Three qubits on a triangle with Heisenberg exchange, and two modes with transverse and rotating-wave coupling

With Pauli matrices X, Y, Z and untruncated oscillators a and b, in units of a's quantum,
H = 0.5(Z₁ + Z₂ + Z₃) − 0.5(X₁X₂ + Y₁Y₂ + Z₁Z₂ + X₁X₃ + Y₁Y₃ + Z₁Z₃ + X₂X₃ + Y₂Y₃ + Z₂Z₃) + a†a + b†b + 0.6(X₁ − X₂ + X₃)(a + a†) + [(0.4X₂ − 0.4iY₂)b† + h.c.].
Bound the ground energy E from below, by sums of squares and by constraints on the ground state's moments.

Bounds are rounded outwards (lower ones down, upper ones up). Gaps and percentages come from the printed numbers, unless stated otherwise.

H is real and commutes with Z₁Z₂Z₃(−1)^(a†a + b†b) and the relabelling (3 → 1, 1 → 3). A Ritz state with up to 20 quanta gives E ≤ −3.618610, which is S ≈ 0.619 below the uncoupled level at −3.000. Dropping the squares A†A with A = 0.6(X₁ − X₂ + X₃) + a and A†A with A = 0.4X₂ − 0.4iY₂ + b leaves −1.4 + 0.5(Z₁ + Z₃) + 0.18Z₂ + 0.22(X₁X₂ + X₂X₃) − 0.5(Y₁Y₂ + Z₁Z₂ + Y₁Y₃ + Z₁Z₃ + Y₂Y₃ + Z₂Z₃) − 1.22X₁X₃, so E ≥ −4.6198, a gap of 1.6 S.

Any other squares A†A may be dropped too, if what remains acts on the qubits alone. Letting A combine a, a†, b, b† and qubit operators of the same symmetry gives −3.7451, closing 87% of that gap. Further terms in A, the best pair first, with the runners-up in brackets:
X₁X₃a and X₁X₃a†: −3.6436, 98% closed (in their place, the pair with Z₁Z₃a would reach about −3.6899 and that with Z₁Z₂Z₃a −3.7042).
X₁Z₂X₃b and X₁Z₂X₃b†: −3.6345, 98% closed (in their place, the pair with (Y₁Y₂Z₃a + Z₁Y₂Y₃a) would reach about −3.6353 and that with Z₂b −3.6353).
(Y₁Y₂Z₃a + Z₁Y₂Y₃a) and (Y₁Y₂Z₃a† + Z₁Y₂Y₃a†): −3.6269, 99% closed (in their place, the pair with Y₁Z₂Y₃a would reach about −3.6273 and that with Z₁Z₂Z₃a −3.6273).

Pruned and rounded, such a certificate is H = R + Σ Qᵢⱼvᵢ†vⱼ, with Q positive semidefinite and given by its lower triangle:
v = (X₁ + X₃, i(Y₁ + Y₃), X₂, i(Z₁Y₂ + Y₂Z₃), X₁X₂X₃, iX₁Y₂X₃, a, a†, X₁X₃a, X₁X₃a†, X₁Z₂X₃b),
Q = [0.363; −0.154, 0.07; −0.363, 0.16, 0.374; −0.186, 0.083, 0.193, 0.101; 0.001, −0.003, −0.005, −0.004, 0.163; 0, 0, 0, 0, −0.16, 0.161; 0.307, −0.127, −0.302, −0.153, −0.002, 0, 0.292; 0.278, −0.127, −0.293, −0.153, 0.008, 0, 0.219, 0.24; 0.286, −0.118, −0.282, −0.142, −0.002, 0, 0.218, 0.218, 0.26; −0.271, 0.118, 0.276, 0.142, −0.003, 0, −0.218, −0.218, −0.219, 0.208; 0, 0, 0, 0, −0.4, 0.4, 0, 0, 0, 0, 1].
Expanding reproduces H's terms with oscillators, for example:
X₁a: 0.307 + 0.278 + 0.286 − 0.271 = 0.6
X₂a: −0.302 − 0.293 − 0.002 − 0.003 = −0.6
X₂b: 0.4
iY₂b: 0.4
a†a: 0.292 + 0.24 + 0.26 + 0.208 = 1
b†b: 1
iY₁a: 0.127 − 0.127 = 0
iZ₁Y₂a: 0.153 − 0.153 = 0
X₁Z₃a: 0.118 − 0.118 = 0
X₁X₂X₃a: −0.282 + 0.276 − 0.002 + 0.008 = 0
What remains is R = −2.214 + 0.192(Z₁ + Z₃) + 0.18Z₂ + 0.224(X₁X₂ + X₂X₃) − 0.128(Y₁Y₂ + Y₂Y₃) − 0.114(Z₁Z₂ + Z₂Z₃) − 0.78X₁X₃ − 0.64Y₁Y₃ − 0.702Z₁Z₃ − 0.006(X₁X₂Z₃ + Z₁X₂X₃) − 0.166(Y₁Y₂Z₃ + Z₁Y₂Y₃), whose lowest eigenvalue gives E ≥ −3.789. This short version closes 83% of the first gap.

Allowing every A that is linear in the oscillators is the same as minimizing ⟨H⟩ over moments of degree 2 with all ⟨A†A⟩ ≥ 0, and gives −3.61930. An eigenstate also has ⟨[H, O]⟩ = 0, which that optimum violates. Of the most violated cases, these four gain most, with shares from unrounded bounds:
[H, Z₁X₂a] = 0.6Z₁ − 0.6iY₁X₂ − 0.6Z₁X₂X₃ + i(Y₁a − Y₂a) − Z₁X₂a + iZ₁Y₂a − i(X₁X₂Y₃a − Y₁X₂X₃a + Z₁Y₂Z₃a − Z₁Z₂Y₃a) − 1.2i(Y₁X₂a² + Y₁X₂a†a) + 0.8(Z₁Z₂ab − Z₁Z₂b†a) has the mean −0.0088. Imposed alone, it closes 6.0% of what is left.
[H, Y₁X₂Y₃a] = 0.6Y₁Y₃ + 0.6i(Y₁X₂Z₃ + Z₁X₂Y₃) + i(Y₁Z₂a − Y₁Z₃a − Z₁Y₃a + Z₂Y₃a) − i(X₁X₂Y₃a + Y₁X₂X₃a − Y₁Y₂Y₃a) − Y₁X₂Y₃a + 1.2i(Y₁X₂Z₃a² + Y₁X₂Z₃a†a + Z₁X₂Y₃a² + Z₁X₂Y₃a†a) + 0.8(Y₁Z₂Y₃ab − Y₁Z₂Y₃b†a) has the mean −0.012. Imposed alone, it closes 3.8% of what is left.
[H, Z₁X₂Z₃a] = 0.6Z₁Z₃ − 0.6i(Y₁X₂Z₃ + Z₁X₂Y₃) − i(Z₁Y₂a − Y₁Z₃a − Z₁Y₃a + Y₂Z₃a) − Z₁X₂Z₃a + iZ₁Y₂Z₃a − 1.2i(Y₁X₂Z₃a² + Y₁X₂Z₃a†a + Z₁X₂Y₃a² + Z₁X₂Y₃a†a) + 0.8(Z₁Z₂Z₃ab − Z₁Z₂Z₃b†a) has the mean 0.011. Imposed alone, it closes 3.0% of what is left.
[H, X₁Z₃a] = −0.6Z₃ − 0.6iX₁Y₃ + 0.6X₁X₂Z₃ − i(Y₁a − Y₃a) − X₁Z₃a + iY₁Z₃a + i(X₁X₂Y₃a − X₁Y₂X₃a − Y₁Z₂Z₃a + Z₁Y₂Z₃a) − 1.2i(X₁Y₃a² + X₁Y₃a†a) has the mean 0.0059. Imposed alone, it closes 2.8% of what is left.
A ground state has ⟨O†[H, O]⟩ ≥ 0 as well, since O cannot lower its energy. The cases that limit the fourth moments are
O = a²: ⟨1.2(X₁a†²a − X₂a†²a + X₃a†²a) + 2a†²a²⟩ ≤ 0.
O = ab: ⟨0.4X₂a†b†a − 0.4iY₂a†b†a + 0.6(X₁a†b†b − X₂a†b†b + X₃a†b†b) + 2a†b†ab⟩ ≤ 0.
O = b²: ⟨0.8X₂b†²b − 0.8iY₂b†²b + 2b†²b²⟩ ≤ 0.

In the table O runs over the products whose commutator fits the degree, and ⟨Oᵢ†[H, Oⱼ]⟩ is a positive matrix. A row keeps the bound from a subset of its constraints if that came out higher.
constraints | moments | lower bound | gap/S | time
degree 2: squares | 161 | −3.61930 | 0.0011 | 60 ms
and [H, O] | 161 | −3.61883 | 3.6e-4 | 40 ms
and O†[H, O] | 161 | −3.61883* | 3.6e-4 | 0.3 s
degree 4: squares alone | 723 | −3.61930 | 0.0011 | 2 s
and O†[H, O] for O = a², ab, b² | 723 | −3.61877 | 2.6e-4 | 2 s
and [H, O] | 723 | −3.618646 | 5.8e-5 | 2 s
and O†[H, O] | 723 | −3.618646* | 5.8e-5 | 30 s
*Proved, but the solver was too inaccurate to tell whether these constraints give more.
Squares of degree 4 alone gain nothing, as their quartic terms cannot cancel. The solver's residuals are bounded with the ground state's ‖aᵏψ‖ ≤ 1.8ᵏ and ‖bᵏψ‖ ≤ 0.8ᵏ, which follow from taking those powers for O.

With ⟨H⟩ held below the Ritz bound, the sixth row encloses these moments of the equal mixture of ground states:
moment | first row's optimum (uncertified) | proved
⟨Z₁⟩ | −0.569 | [−0.573, −0.570]
⟨Z₂⟩ | −0.639 | [−0.643, −0.641]
⟨X₁X₂⟩ | −0.617 | [−0.615, −0.613]
⟨Y₁Y₂⟩ | 0.190 | [0.1884, 0.1889]
⟨Z₁Z₂⟩ | 0.535 | [0.536, 0.538]
⟨X₁X₃⟩ | 0.587 | [0.583, 0.586]
⟨Y₁Y₃⟩ | 0.027 | [0.0272, 0.0274]
⟨Z₁Z₃⟩ | 0.386 | [0.387, 0.389]
⟨X₁a⟩ | −1.055 | [−1.052, −1.048]